Sums of squares for a spin-½ chain with XZ, ZX and X terms

Each site n ∈ ℤ has a spin ½, with Pauli matrices Xₙ, Yₙ, Zₙ, and

H = Σₙ [XₙZₙ₊₁ + ZₙXₙ₊₁ − 2 Xₙ].

Bound the ground-state energy per site, e, by writing H as a constant plus squares.

Bounds are rounded outwards (lower ones down, upper ones up), but values after ≈ are rounded to the nearest. Gaps come from the printed numbers.

Term by term, e ≥ −4. Anticommuting terms do better, with a term shared among its translates where that helps: (X₁Z₂ − 2X₂)² = 5 and (0.5Z₁X₂ + 0.5Z₂X₃)² = 0.5, so e ≥ −√5 − √0.5 ≥ −2.944.

A square A†A has a nonnegative mean, and a Pauli string's lies in [−1, 1]. Write ≃ for equality once summed over translates.
A = 3 − 2X₁ + 2Z₁X₂ has A†A = 17 − 12X₁ + 12Z₁X₂.
B = 3 − 2X₂ + 2X₁Z₂ has B†B = 17 − 12X₂ + 12X₁Z₂ ≃ 17 − 12X₁ + 12X₁Z₂.
The summand of H is then ≃ (1/12) A†A + (1/12) B†B − 17/6, so e ≥ −17/6 ≈ −2.8333.

A better choice:
C = 4 − 4X₂ + 2X₁Z₂ + iY₂X₃ has C†C = 37 − 32X₂ + 16X₁Z₂ + 8Z₂X₃ + 4X₁X₂X₃ ≃ 37 − 32X₁ + 16X₁Z₂ + 8Z₁X₂ + 4X₁X₂X₃.
D = 3Z₂ + 5X₃ − 3X₁X₂ − 3iY₃X₄ has D†D = 52 + 30Z₂X₃ + 30Z₃X₄ − 30X₁X₂X₃ ≃ 52 + 60Z₁X₂ − 30X₁X₂X₃.
The summand of H is then ≃ (1/16) C†C + (1/120) D†D − 659/240, so e ≥ −659/240 ≈ −2.7458.

A better choice:
E = 9 − 3X₁ − 4X₂ + 3Z₁X₂ + 3Z₂X₃ has E†E = 124 − 54X₁ − 24Z₁ − 72X₂ + 24X₁X₂ + 54Z₁X₂ + 54Z₂X₃ − 18X₁Z₂X₃ ≃ 124 − 126X₁ − 24Z₁ + 24X₁X₂ + 108Z₁X₂ − 18X₁Z₂X₃.
F = 12 − 8X₂ + 3Z₂ − 2iY₃ + 4X₁Z₂ + 4X₂Z₃ has F†F = 253 + 24X₁ − 192X₂ + 72Z₂ − 64Z₃ + 96X₁Z₂ − 16X₂X₃ + 96X₂Z₃ ≃ 253 − 168X₁ + 8Z₁ − 16X₁X₂ + 192X₁Z₂.
G = 5X₂ − Z₂ − 10X₃ + 5iY₃ − 6X₁Z₂ has G†G = 187 + 12X₁ + 100Z₃ − 100X₂X₃ + 20Z₂X₃ + 120X₁Z₂X₃ ≃ 187 + 12X₁ + 100Z₁ − 100X₁X₂ + 20Z₁X₂ + 120X₁Z₂X₃.
The summand of H is then ≃ 0.009 E†E + 0.00521 F†F + 0.00133 G†G − 2.68284 − 0.00668 X₁ + 0.04132 Z₁ + 0.00036 X₁X₂ − 0.00032 X₁Z₂ + 0.0014 Z₁X₂ + 0.0024 X₁Z₂X₃, so e ≥ −2.73532, after subtracting the sizes of the leftover strings.

Matrix-product states of bond dimension χ give e ≤ −2.674530 (χ = 2) and −2.674601 (χ = 4 to 32). From its unrounded means, the best has ⟨E†E⟩ = 1.67, ⟨F†F⟩ = 1.56 and ⟨G†G⟩ = 9.88. With their weights these contribute 0.0150 + 0.0081 + 0.0131 = 0.0362 to its excess of about 0.0607 over −2.73532, and the leftover strings the rest. The best product state found has −2.598076, which puts the correlation energy at about 0.076525. Gaps to −2.674601 below are fractions of that.

A semidefinite program finds the best squares built from all strings, of limited length, in a window of sites, with leftover terms of H bounded by their size:

most factors | most sites spanned | window | strings | e ≥ | gap | time
1 | 1 | 4 | 13 | −2.743 | 89% | 0.01 s
1 | 1 | 12 | 37 | −2.735 | 79% | 0.02 s
2 | 2 | 4 | 40 | −2.6763 | 2.2% | 0.03 s
2 | 2 | 10 | 112 | −2.674648 | 0.061% | 0.3 s
2 | 3 | 6 | 100 | −2.674659 | 0.076% | 0.2 s
3 | 3 | 4 | 112 | −2.6763 | 2.2% | 0.1 s
3 | 3 | 6 | 208 | −2.674657 | 0.073% | 2 s
2 | 3 | 10 | 184 | −2.674605 | 0.0052% | 2 s

So −2.674605 ≤ e ≤ −2.674601. The lower bound comes from the row (2, 3, 10), by a separate certificate that is not printed. The row (2, 2, 10) falls from −2.674648 to −2.67505 when the squares may not use Yₙ anywhere, −2.67480 without Zₙ, −2.67475 without ZₙZₙ₊₁, −2.67471 without Xₙ, −2.67471 without XₙXₙ₊₁, −2.674675 without the identity, −2.674670 without XₙZₙ₊₁ and −2.674670 without ZₙXₙ₊₁. Other strings, which it uses no more than these, were not tested.

uncertified mean | best row's optimum | trial state
XₙZₙ₊₁ | −0.513 | −0.513
ZₙXₙ₊₁ | −0.513 | −0.513
Xₙ | 0.824 | 0.824
Zₙ | −0.508 | −0.508
XₙXₙ₊₁ | 0.650 | 0.650
XₙZₙ₊₁Xₙ₊₂ | −0.508 | −0.508